Using the spin of an open shell in a 2-RDM bound: 5 electrons in 5 orbitals of the vinoxy radical with its C2–O bond stretched to 1.90 Å

The vinoxy radical (C₂H₃O, SMILES [CH2]C=O, with its heavy atoms numbered from the left), with its C2–O bond stretched from 1.23 to 1.90 Å. Bond lengths in Å: C1–C2 1.41. We keep 5 electrons in 5 localized ROHF/6-31G orbitals of the doublet, and freeze the other 18. Filled in the mean field: 1 = σ(C2–O), 2 = π(C1–C2). Half filled: 3 = p(O). Empty: 4 = π*(C1–C2), 5 = σ*(C2–O).

H = Σ h_pq E_pq + ½ Σ (pq|rs)(E_pq E_rs − δ_qr E_ps), where E_pq = a_p†a_q + b_p†b_q, and a and b annihilate up and down electrons. Our bounds are for this finite model, defined by these rounded integrals, with h_pq = h_qp, (pq|rs) = (qp|rs) = (rs|pq) and all others zero. All energies are in millihartree.
h11 = −2326, h22 = −1656, h33 = −2145, h44 = −1414, h55 = −1896, h15 = 105, h23 = −75, h24 = 199, h34 = −37
(11|11) = 599, (11|22) = 303, (11|33) = 565, (11|44) = 310, (11|55) = 551, (22|22) = 438, (22|33) = 222, (22|44) = 454, (22|55) = 363, (33|33) = 804, (33|44) = 223, (33|55) = 484, (44|44) = 492, (44|55) = 378, (55|55) = 582
(12|12) = 10, (13|13) = 31, (14|14) = 11, (15|15) = 184, (23|23) = 6, (24|24) = 143, (25|25) = 13, (34|34) = 5, (35|35) = 19, (45|45) = 17
(11|15) = −78, (11|23) = 27, (11|24) = −79, (11|34) = 23, (22|15) = 86, (22|23) = −20, (22|24) = −10, (22|34) = −11, (33|15) = −200, (33|23) = 47, (33|24) = −38, (33|34) = 44, (44|15) = 94, (44|23) = −22, (44|24) = 2, (44|34) = −13, (55|15) = 8, (55|23) = 14, (55|24) = −104, (55|34) = 18
(12|13) = 6, (12|14) = −9, (12|25) = 10, (12|35) = −3, (12|45) = −12, (13|14) = −2, (13|25) = 1, (13|35) = −23, (13|45) = −5, (14|25) = −11, (14|35) = −1, (14|45) = 12, (15|23) = −20, (15|24) = −41, (15|34) = −16, (23|24) = −10, (23|34) = 5, (24|34) = −15, (25|35) = 1, (25|45) = −14, (35|45) = 2

How cheaply can we narrow the window on the energy E of the lowest doublet, and how much comes from its spin alone? The variational 2-RDM (two-electron reduced density matrix) lower bound, or bootstrap, is a semidefinite program. Its unknowns are the one- and two-body moments (expectation values), and it minimizes ⟨H⟩ under conditions that the true state meets. The moments that it finds, the minimizer, need not be those of any state. They can be taken real, and averaged over spin rotations and the changes of orbitals' signs that leave H unchanged. For an open shell, averaging over rotations makes the program smaller but the bound weaker. We start with the sum rules ⟨N⟩ = 5, ⟨E_pq N⟩ = 5⟨E_pq⟩ and ⟨S²⟩ = ¾, and with ⟨O†O⟩ ≥ 0 for every O that removes two electrons (the P condition), adds two (Q) or moves one (G). Our plan from the start is to take the state with Sz = S in place of the average over rotations. In the first step we compare that with some cheap conditions, and then we set a target for the gap. At each later step we try further conditions, going on to larger ones, up to a limit, if none gains much. We shortlist them by their results, and from that list keep the cheapest that meets the target, or else the cheapest that gains at least nine tenths as much as the best.

For orbital 1, say, α1 = a1†a1, β1 = b1†b1, α1′ = 1 − α1, n1 = E11, m1 = 2 − n1, q1 = n1 − 1, S1 is its spin, and z1, s1 and d1 project on zero, single and double occupation. A configuration lists the number of electrons in each orbital. The upper bound comes from a truncated configuration-interaction (CI) trial state, here CI in the configurations 22100, 20120, 02102, 12101, 11111, 21110, 00122, 11201, 21200, 20210, 21020 and 10121, at −6422.17. Its main configurations, with their weights rounded down, are 22100 89.0%, 20120 5.0%, 02102 3.3%, 12101 1.1%, 11111 0.48%, 00122 0.20%. We build several such states with the help of full CI, which is affordable here, and pick one with a small error. Full CI also guides the search, by showing how much is left to gain. Numbers are computed in floating point unless they are called proved. Proved bounds are rounded outwards. Unproved energies and gains can be off by 1 in their last digit, as we round them so that they add up. Working uses the printed numbers, an expectation value given without working uses the unrounded moments, and a 0 may be a small number rounded.

Step 1. P, Q and G give −6434.45, which leaves a gap of 12.28. We show a few of the moments, rounded, in units of 10⁻⁴. We mostly pick ones that differ a lot from the trial state's, or that a test below depends on.
moment | meaning | trial state | minimizer
m1m2 | holes in σ(C2–O) times holes in π(C1–C2) | 158 | 612
m1n5 | holes in σ(C2–O) times electrons in σ*(C2–O) | 1621 | 2105
m2n5 | holes in π(C1–C2) times electrons in σ*(C2–O) | 158 | 644
q3n5 | excess electrons in p(O) times electrons in σ*(C2–O) | 15 | 205
E51 | an electron from σ(C2–O) to σ*(C2–O) | 467 | 476
E53² | a pair from p(O) to σ*(C2–O) | 0 | −173
E31E53 | electrons from σ(C2–O) to p(O) and from p(O) to σ*(C2–O) | 1216 | 1767
Against the trial state, the minimizer changes the terms of H that move no electrons by +19.8. Among the others, it saves most on moving an electron from σ(C2–O) to σ*(C2–O) (−11.5), then a pair from σ(C2–O) to σ*(C2–O) (−5.4), then two electrons from σ(C2–O) and π(C1–C2) to π*(C1–C2) and σ*(C2–O) (−4.2).

To find the numbered tests, we scan thousands of simple inequalities and equations at the minimizer, and pick a few that it breaks, favouring short ones with a large estimated gain.

(1) An orbital that is empty or doubly occupied acts as a spin ½ (Anderson's pseudospin), which adding a pair flips. W = ¼[(n3 − 1)(n5 − 1) − (E35² + E53²)] is a product of the pseudospins of p(O) and σ*(C2–O). It is ¼ or −¾ if neither is singly occupied, and otherwise 0. So W ≤ ¼(1 − s3).
⟨¼(1 − s3) − W⟩ = ⟨¼ + ¼ q3 − ¼ s3 − ¼ q3n5 + ½ E53²⟩ = 2500 + ¼(142) − ¼(9818) − ¼(205) + ½(−173) ≈ −57, which is impossible. The trial state gives 14.2. Mixing in 57/71.2 ≈ 80% of the trial state would repair it, so alone it can close at most that much of the gap.

Erdahl's T1 condition is ⟨O†O + OO†⟩ ≥ 0 for any sum O of products of three annihilators. The three-body terms cancel.
(2) This tests the amplitude for moving an electron from σ(C2–O) to σ*(C2–O) with the T1 operators u = a1b3a5, v = a1b1a3 and w = a3a5b5, writing (u,v) for ⟨u†v + vu†⟩.
(u,u) = ⟨α1β3α5 + α1′β3′α5′⟩ = ⟨¼ m1 + ¼ n5 − ¼ m1q3 − ¼ m1n5 + ¼ q3n5 − ⅓ S1·S3 + ⅓ S1·S5 − ⅓ S3·S5⟩ = ¼(1113) + ¼(1121) − ¼(212) − ¼(2105) + ¼(205) − ⅓(11) + ⅓(−82) − ⅓(−72) = 23.5
(v,v) = ⟨α1β1α3 + α1′β1′α3′⟩ = ⟨½ − ½ m1 + ½ q3 + z1 − ½ m1q3⟩ = 5000 − ½(1113) + ½(142) + 483 − ½(212) = 4891.5
(w,w) = ⟨α3α5β5 + α3′α5′β5′⟩ = ⟨½ − ½ q3 − ½ n5 + d5 + ½ q3n5⟩ = 5000 − ½(142) − ½(1121) + 509 + ½(205) = 4980
(u,v) = ⟨a5†b3†b1a3⟩ = ⟨⅙ E51 + ⅙ E51q3 + ⅓ E31E53⟩ = ⅙(476) + ⅙(162) + ⅓(1767) ≈ 695
(u,w) = ⟨−a3†b5†b3a1⟩ = ⟨−⅙ E51 − ⅙ E51q3 − ⅓ E31E53⟩ = −⅙(476) − ⅙(162) − ⅓(1767) ≈ −695
(v,w) = ⟨a5†b5†b1a1⟩ = ⟨½ E51²⟩ = ½(−3972) = −1986
For O = 11u − v + w, (O,O) = 121(23.5) + 4891.5 + 4980 − 22(695) + 22(−695) − 2(−1986) = −13893, which is impossible. The trial state gives 1573.

T2 is like T1, but for products of a creator followed by two annihilators. T2′ extends T2 by letting each of its two squares add its own single annihilators, on any of the same orbitals, to O. Braces limit O to some orbitals. Three sets in braces give the orbitals for each of O's three factors. Doublet or quartet limits O to that spin.
A condition's cost is its number of Lagrange multipliers: one for an equation or inequality, and r(r + 1)/2 for each spin block with r rows, which makes 1000 for P, Q and G. Its least eigenvalue is that of its matrix at the current minimizer, in the moments' units, with a row for each distinct product of operators. Its gain is the rise in the bound when we add it and solve again.
Instead of averaging over rotations, we can take the member |ψ⟩ of the multiplet with Sz = S. Its up and down moments are then separate unknowns, the sum rules say that N↑ − 3, N↓ − 2 and S₊ = Σ a_p†b_p annihilate it, and each block has one change in Sz instead of one spin.
To search for good orbitals for a type of condition, we estimate the gains of many choices, solve with up to three of the most promising, and list the best. Other candidates may just take the orbitals of a numbered test. In all we solve with 12 conditions, and list 8.
condition | cost | least eigenvalue | gain
(2) alone | 1 | – | 1.75
(1) alone | 1 | – | 0.06
(2) with any coefficients | 6 | −114 | 1.75
(1) for every choice of orbitals | 20 | – | 0.06
quartet T2 on {3,4,5}†{1,4,5}{2,4,5} | 171 | −96 | 0.87
quartet T2 on {1,3,4,5} | 300 | −118 | 1.72
T2′ on {1,3,5}†{1,5}{1,3,5} | 510 | −245 | 3.43
P, Q and G for Sz = S | 2795 | – | 6.37
Taking Sz = S gains most in this table, but we put a low cap on the others' cost. Adding all of T1 instead would gain 8.31 at a cost of 875. As planned, we take Sz = S from now on, and the gap falls to 5.91. We set a target of 1.5.

Step 2.
moment | meaning | trial state | minimizer
m1m2 | holes in σ(C2–O) times holes in π(C1–C2) | 158 | 553
m2n4 | holes in π(C1–C2) times electrons in π*(C1–C2) | 2228 | 2401
α2 − β2 | spin density of π(C1–C2) | 34 | 162
α3 − β3 | spin density of p(O) | 9793 | 9512
E51 | an electron from σ(C2–O) to σ*(C2–O) | 467 | 441

The negative eigenvalues of the whole T1 matrix, over spin orbitals, add up to −1326 in those units, with most weight on products of the orbitals 245 (16%), 145 (11%), 135 (8%) and 125 (8%). Those of T2 add up to −6110, led by 5†15 (5%), 1†24 (5%), 1†15 (4%) and 2†15 (4%).

(3) In a doublet, the spins of σ(C2–O) and π*(C1–C2) are correlated equally along every axis, since S1·S4 − 3 S1z S4z has spin 2, which can't couple ½ to ½.
⟨S1·S4 − 3 S1z S4z⟩ = ⟨½ α1′α4 − ½ β1′α4 − ½ α1′β4 − a1†b4†b1a4 + ½ β1′β4⟩ = ½(84) − ½(171) − ½(59) − (−12) + ½(73) = −24.5, which is impossible.

(4) X = α2′ + β2′ − α4 takes integer values, so X(X − 1) ≥ 0.
⟨½X(X − 1)⟩ = ⟨α4 + α2′β2′ − α2′α4 − β2′α4⟩ = 708 + 565 − 614 − 668 = −9, which is impossible. The trial state gives 0.

We can ask that a few orbitals have a positive reduced density matrix, with only the electron numbers and spins that the other orbitals can complete. Its higher moments are new unknowns, shared with any other condition on those orbitals. Spin-resolved P, Q and G count only the part of O|ψ⟩ whose spin equals its Sz = M ≥ 0. With O′ = [S₊, O] and O″ = [S₊, O′], its squared norm is ⟨O†O⟩ − ⟨O′†O′⟩/(2M + 2) + ⟨O″†O″⟩/(2(2M + 2)(2M + 3)). The quadrupole sum rules say that all two-body operators of spin 2 have zero expectation in a doublet.
We solve with 14 conditions, and list 11.
condition | cost | least eigenvalue | gain
(4) alone | 1 | – | 0.02
density matrix of {2,4} | 26 | – | 0.12
quadrupole sum rules | 55 | – | 0.32
T1 on {2,3,4} | 92 | −36 | 0.45
density matrix of {1,3,5} | 205 | – | 0.67
T2 on {2,3,4}†{1,5}{1,5} | 252 | −74 | 1.20
density matrices of all pairs | 260 | – | 0.17
T2′ on {2,4}†{1,5}{1,5} | 348 | −62 | 0.85
spin-resolved Q | 380 | −7.6 | 0.05
spin-resolved P | 380 | −22 | 0.17
spin-resolved G | 1600 | −30 | 0.38
We keep T2 on {2,3,4}†{1,5}{1,5}, and the gap falls to 4.71.

Step 3.
moment | meaning | trial state | minimizer
m2n5 | holes in π(C1–C2) times electrons in σ*(C2–O) | 158 | 451
α2 − β2 | spin density of π(C1–C2) | 34 | 126
α3 − β3 | spin density of p(O) | 9793 | 9564
E51 | an electron from σ(C2–O) to σ*(C2–O) | 467 | 448
E21² | a pair from σ(C2–O) to π(C1–C2) | 0 | 249

The negative eigenvalues of T2 add up to −4233, led by 1†24 (6%), 5†15 (4%), 5†24 (4%) and 2†15 (4%).

(5) This tests the amplitude for moving an electron from σ(C2–O) to σ*(C2–O) with the T2 operators u = b1†a1a5, v = b1†a2a4, w = b2†a1a4 and x = b3†a1a3.
(u,u) = ⟨α1β1′α5 + α1′β1α5′⟩ = ⟨α1′ − α1′β1′ − α1′α5 + β1′α5⟩ = 94
(v,v) = ⟨β1′α2α4 + β1α2′α4′⟩ = ⟨α2′ − β1′α2′ + β1′α4 − α2′α4⟩ = 24
(w,w) = ⟨α1β2′α4 + α1′β2α4′⟩ = ⟨α1′ − α1′β2′ − α1′α4 + β2′α4⟩ = 879
(x,x) = ⟨α1α3β3′ + α1′α3′β3⟩ = ⟨α3 − α1′α3 + α1′β3 − α3β3⟩ = 9379
(u,v) = ⟨a1†a5†a4a2⟩ = 3
(u,w) = ⟨−a5†b2†b1a4⟩ = −213
(u,x) = ⟨−a5†b3†b1a3⟩ = −923
(v,w) = ⟨−a2†b2†b1a1⟩ = −125
(v,x) = 0
(w,x) = ⟨−a4†b3†b2a3⟩ = 672
For O = 13u + 6v + 3w + x, (O,O) = 169(94) + 36(24) + 9(879) + 9379 + 156(3) + 78(−213) + 26(−923) + 36(−125) + 12(0) + 6(672) = −6572, which is impossible. The trial state gives 1068.

We solve with 15 conditions, and list 11.
condition | cost | least eigenvalue | gain
(5) with any coefficients | 10 | −30 | 0.16
quadrupole sum rules | 55 | – | 0.18
T2′ on {3}†{2,4}{2,4} | 134 | −10 | 0.03
density matrix of {2,3,4} | 205 | – | 0.80
T2′ on {2,3} | 216 | −3.4 | 0.01
T2′ on {2,4}†{1,5}{1,5} | 348 | −0.72 | 0.01
spin-resolved Q | 380 | −3.3 | 0.05
spin-resolved P | 380 | −13 | 0.06
T2 on {1,5}†{2,3}{3,4} | 462 | −39 | 0.37
density matrices of {1,2,4}, {1,3,5} and {2,3,4} | 615 | – | 1.62
spin-resolved G | 1600 | −29 | 0.27
The last addition has cut the gain of T2′ on {2,4}†{1,5}{1,5} from 0.85 to 0.01. We keep the density matrices of {1,2,4}, {1,3,5} and {2,3,4}, and the gap falls to 3.09.

Step 4. The unit is now 10⁻⁵.
moment | meaning | trial state | minimizer
s3 | p(O) singly occupied | 99567 | 98919
α3 − β3 | spin density of p(O) | 97927 | 96445
α4 − β4 | spin density of π*(C1–C2) | 273 | 915
S1·S5 | spin correlation of σ(C2–O) and σ*(C2–O) | −2 | −253
E51 | an electron from σ(C2–O) to σ*(C2–O) | 4666 | 4784
Against the trial state, the minimizer changes the terms of H that move no electrons by +7.7. Among the others, it saves most on moving an electron from σ(C2–O) to σ*(C2–O) (−3.9), then two electrons from σ(C2–O) and π(C1–C2) to π*(C1–C2) and σ*(C2–O) (−1.6), then two electrons from σ(C2–O) and π(C1–C2) to p(O) and σ*(C2–O) (−1.3).

The negative eigenvalues of T1 add up to −4204, led by 245 (18%), 124 (16%), 145 (7%) and 135 (7%). Those of T2 add up to −18028, led by 1†24 (5%), 5†24 (5%), 5†15 (5%) and 4†45 (5%).

(6) This tests the amplitude for moving an electron from σ(C2–O) to σ*(C2–O) with the T2 operators u = a5†b1b5, v = a4†b2b5, w = a4†b4b5 and x = a3†b3b5.
(u,u) = ⟨β1α5′β5 + β1′α5β5′⟩ = ⟨β5 + β1′α5 − β1′β5 − α5β5⟩ = 866
(v,v) = ⟨β2α4′β5 + β2′α4β5′⟩ = ⟨β5 + β2′α4 − β2′β5 − α4β5⟩ = 9667
(w,w) = ⟨α4′β4β5 + α4β4′β5′⟩ = ⟨α4 − α4β4 − α4β5 + β4β5⟩ = 718
(x,x) = ⟨α3′β3β5 + α3β3′β5′⟩ = ⟨α3 − α3β3 − α3β5 + β3β5⟩ = 93401
(u,v) = ⟨−a5†b2†b1a4⟩ = −1903
(u,w) = ⟨−a5†b4†b1a4⟩ = −5
(u,x) = ⟨−a5†b3†b1a3⟩ = −8623
(v,w) = ⟨−b4†b2α4 + b4†b2β5⟩ = 1099
(v,x) = ⟨−a4†b3†b2a3⟩ = 5603
(w,x) = ⟨−a3†b4†b3a4⟩ = −126
For O = 13u + 2v − 2w + x, (O,O) = 169(866) + 4(9667) + 4(718) + 93401 + 52(−1903) − 52(−5) + 26(−8623) − 8(1099) + 4(5603) − 4(−126) = −27475, which is impossible. The trial state gives 6320. So alone it can close at most 27475/33795 ≈ 81% of the gap.

(7) In a doublet, the spins of σ(C2–O) and σ*(C2–O) are correlated equally along every axis, since 3 S1z S5z − S1·S5 has spin 2, which can't couple ½ to ½.
⟨3 S1z S5z − S1·S5⟩ = ⟨−½ α1′α5 + ½ β1′α5 + ½ α1′β5 + a1†b5†b1a5 − ½ β1′β5⟩ = −½(4031) + ½(4505) + ½(3737) + 156 − ½(4600) = −38.5, which is impossible.

We solve with 29 conditions, and list 12. From a long list like this one we also drop some at random, but never the best of all.
condition | cost | least eigenvalue | gain
(6) alone | 1 | – | 0.08
(6) with any coefficients | 10 | −160 | 0.09
quadrupole sum rules | 55 | – | 0.13
density matrix of {2,3,4} | 205 | – | 0.00
density matrix of {1,2,5} | 205 | – | 0.03
spin-resolved Q | 380 | −18 | 0.01
spin-resolved P | 380 | −65 | 0.04
T1 on {1,2,4,5} | 620 | −282 | 0.27
T2 on {1,5}†{2,3,4}{2,3,4} | 642 | −346 | 0.46
T2′ on {1,5}†{2,3,4}{2,3,4} | 1232 | −346 | 0.47
spin-resolved G | 1600 | −124 | 0.08
all of T1 | 2660 | −501 | 1.24
We keep all of T1, and the gap falls to 1.85.

Step 5. The unit is now 10⁻⁴.
moment | meaning | trial state | minimizer
m2 | holes in π(C1–C2) | 1184 | 1288
s3 | p(O) singly occupied | 9957 | 9899
α3 − β3 | spin density of p(O) | 9793 | 9679
α4 − β4 | spin density of π*(C1–C2) | 27 | 83
E51 | an electron from σ(C2–O) to σ*(C2–O) | 467 | 474

The negative eigenvalues of T2 add up to −151, led by 5†15 (13%), 1†15 (6%), 4†45 (5%) and 4†24 (5%).

(8) In a doublet, the spins of p(O) and σ*(C2–O) are correlated equally along every axis, since S3·S5 − 3 S3z S5z has spin 2, which can't couple ½ to ½.
⟨S3·S5 − 3 S3z S5z⟩ = ⟨−½ α3α5 + ½ β3α5 + ½ α3β5 − a3†b5†b3a5 − ½ β3β5⟩ = −½(405) + ½(93) + ½(454) − 61 − ½(27) = −3.5, which is impossible.

condition | cost | least eigenvalue | gain
quadrupole sum rules | 55 | – | 0.07
spin-resolved P | 380 | −0.12 | 0.00
spin-resolved Q | 380 | −0.53 | 0.00
density matrices of {1,2,3}, {1,2,5}, {1,3,4} and {1,4,5} | 820 | – | 0.04
spin-resolved G | 1600 | −1.9 | 0.03
T2 on {1,2,4,5}†{1,5}{1,2,4,5} | 5112 | −4.2 | 0.04
T2 on {1,2,3,4,5}†{1,5}{1,2,3,4,5} | 14600 | −13 | 0.49
We keep T2 on {1,2,3,4,5}†{1,5}{1,2,3,4,5}, and the gap falls to 1.36.

That meets the target. All three spin-resolved conditions and the quadrupole sum rules, in place of our additions, would leave 4.95. Leaving out each addition in turn would lose 0.00, 0.03, 0.12 and 0.49. So all of T1, the costliest that the target can spare, could now be dropped, which would save 2660 and leave a gap of 1.48. For comparison, P, Q and G for Sz = S would leave 1.93 with all of T1 at a cost of 2660, or 1.22 with all of T2′ at a cost of 36960.

For the conditions that we kept, the Lagrange multipliers write H as a constant plus terms with nonnegative expectation values (a sum-of-squares certificate, too long to print). Rounding them and the trial state, checking in exact arithmetic and rounding the result outwards proves −6423.54 ≤ E ≤ −6422.17.
Evaluating the certificate in the trial state shows where the remaining gap is, rounded so as to add up: 0.02 in P, 0.03 in Q, 0.22 in G, 0.11 in the density matrices of {1,2,4}, {1,3,5} and {2,3,4}, 0.36 in all of T1 and 0.62 in T2 on {1,2,3,4,5}†{1,5}{1,2,3,4,5}. The other condition has under 0.01. Full CI gives −6423.24, so 1.07 of the gap is the trial state's own error.